Free energy of the Ising model with couplings of both signs in a field on the face-centred cubic lattice with two types of bond

The infinite face-centred cubic lattice has a site at each integer (x,y,z). Sites that differ by (1,0,0), (0,1,0) or (0,0,1) share a bond of type 1, and those that differ by (1,−1,0), (1,0,−1) or (0,1,−1) share a bond of type 2. Each site has a spin + or −, and δᵢⱼ is 1 for equal spins and 0 otherwise, while uᵢ is 1 for + and 0 for −. The Boltzmann weight has a factor (3/2)^δᵢⱼ for each bond of type 1, (7/8)^δᵢⱼ for each bond of type 2 and 2^uᵢ for each site. Up to a shift of the energy's zero, that is H = −ΣJσᵢσⱼ − hΣσᵢ with βJ₁ = 0.203, βJ₂ = −0.067 and βh = 0.347. Z sums these weights on a box of N sites with free boundaries. Bound p = lim (ln Z)/N, which is −βf per site.

Bounds are rounded outwards (lower ones down, upper ones up). Gaps and percentages come from the printed numbers.

Give the states +, − independent probabilities (7/8, 1/8) on every site. By Gibbs–Bogoliubov, p is at least any state's entropy plus its mean log weight, here 0.3768 + (75/32) ln(3/2) + (75/32) ln(7/8) + (7/8) ln 2, so p ≥ 1.6206.

Order the sites by z, then y, then x, and write the weight as a product of one factor W per site, which depends on that site and on a few earlier ones, its shield. Summing over the last site turns its W into a number R(shield), and so on backwards, so each site multiplies Z by between min R and max R. Moving a positive factor from some sites in one W to their translates in another leaves p unchanged, and can make R more even. Site 0 is the origin, and its shield is the first k of 1, 2, … = (−1,0,0), (1,−1,0), (0,−1,0), (0,1,−1), (1,0,−1), (0,0,−1), (1,1,−1), (2,−1,0), (0,2,−1), (−1,1,−1), (2,0,−1), (−1,2,−1), (1,2,−1), (2,1,−1).

With nothing moved, only the sites that interact with site 0 matter.
W = (3/2)^(δ₀₁ + δ₀₃ + δ₀₆) · (7/8)^(δ₀₂ + δ₀₄ + δ₀₅) · 2^u₀. The 64 sums run from R(++−++−) = 2.010 + 2.250 = 4.260 to R(+−+−−+) = 6.750 + 0.670 = 7.420.
Hence, rounding outwards, 4.259 ≤ e^p ≤ 7.420, and 1.449 ≤ p ≤ 2.005.

At k = 6, move factors from 1,3 to 0,2; 3,6 to 0,4; 1 to 0; 3 to 0 and 6 to 0.
W = (3/2)^(δ₀₁ + δ₀₃ + δ₀₆) · (7/8)^(δ₀₂ + δ₀₄ + δ₀₅) · 2^u₀ · (13/12)^(δ₀₂ + δ₀₄ − δ₁₃ − δ₃₆) · (5/4)^(2u₀ − u₁ − u₆) · (6/5)^(u₀ − u₃). The 64 sums run from R(++−++−) = 3.2659 + 1.6615 ≈ 4.927 to R(−−+−−−) = 4.688 + 1.474 = 6.162.
Hence, rounding outwards, 4.927 ≤ e^p ≤ 6.162, and 1.594 ≤ p ≤ 1.819.

Next, arbitrary moved factors are optimized for each side separately, the lower one by a local search. The upper bound is then the Markov entropy decomposition, which replaces the entropy per site by that of a site given its shield. Gaps are relative to Δ = p − 1.4476, the gain over uniformly random states, which is 0.190 at the midpoint of the best bounds.
k | shield states | p ≥ | p ≤ | gap/Δ | time
6 | 64 | 1.629 | 1.642 | 6.8% | 0.3 s
7 | 128 | 1.629 | 1.641 | 6.3% | 0.4 s
8 | 256 | 1.629 | 1.641 | 6.3% | 0.7 s
9 | 512 | 1.6320 | 1.6399 | 4.2% | 0.9 s
10 | 1,024 | 1.6344 | 1.6393 | 2.6% | 1 s
11 | 2,048 | 1.6363 | 1.6390 | 1.4% | 2 s
12 | 4,096 | 1.6363 | 1.6389 | 1.4% | 3 s
13 | 8,192 | 1.6363 | 1.6388 | 1.3% | 9 s
14 | 16,384 | 1.6367 | 1.6386 | 1.0% | 43 s

Adding (2,0,−1) at k = 11 divides the gap by 1.8, while adding (2,−1,0) at k = 8 doesn't change it to the digits shown. The Bethe approximation, 1.6407, lies 1.1% of Δ above the best upper bound. At k = 9, the upper bound is 2.005 with nothing moved, 1.7580 with one-site factors, 1.6409 with pairs and 1.6399 with triples, as with all factors.

The local distribution that attains the k = 14 upper bound has, uncertified, ⟨δᵢⱼ⟩ = 0.751 on type 1, ⟨δᵢⱼ⟩ = 0.712 on type 2 and ⟨uᵢ⟩ = 0.829, against 0.781, 0.781 and 0.875 in the product state. With the weight 2^(uᵢ) changed to w^(uᵢ), the bounds on p are these.
w | product state ≥ | k = 9 ≥ | k = 9 ≤
5/4 | 1.240 | 1.273 | 1.295
3/2 | 1.379 | 1.401 | 1.417
5/3 | 1.465 | 1.482 | 1.495
2 | 1.620 | 1.6320 | 1.6399
5/2 | 1.818 | 1.8255 | 1.8302
3 | 1.985 | 1.9897 | 1.9929
5 | 2.466 | 2.4677 | 2.4688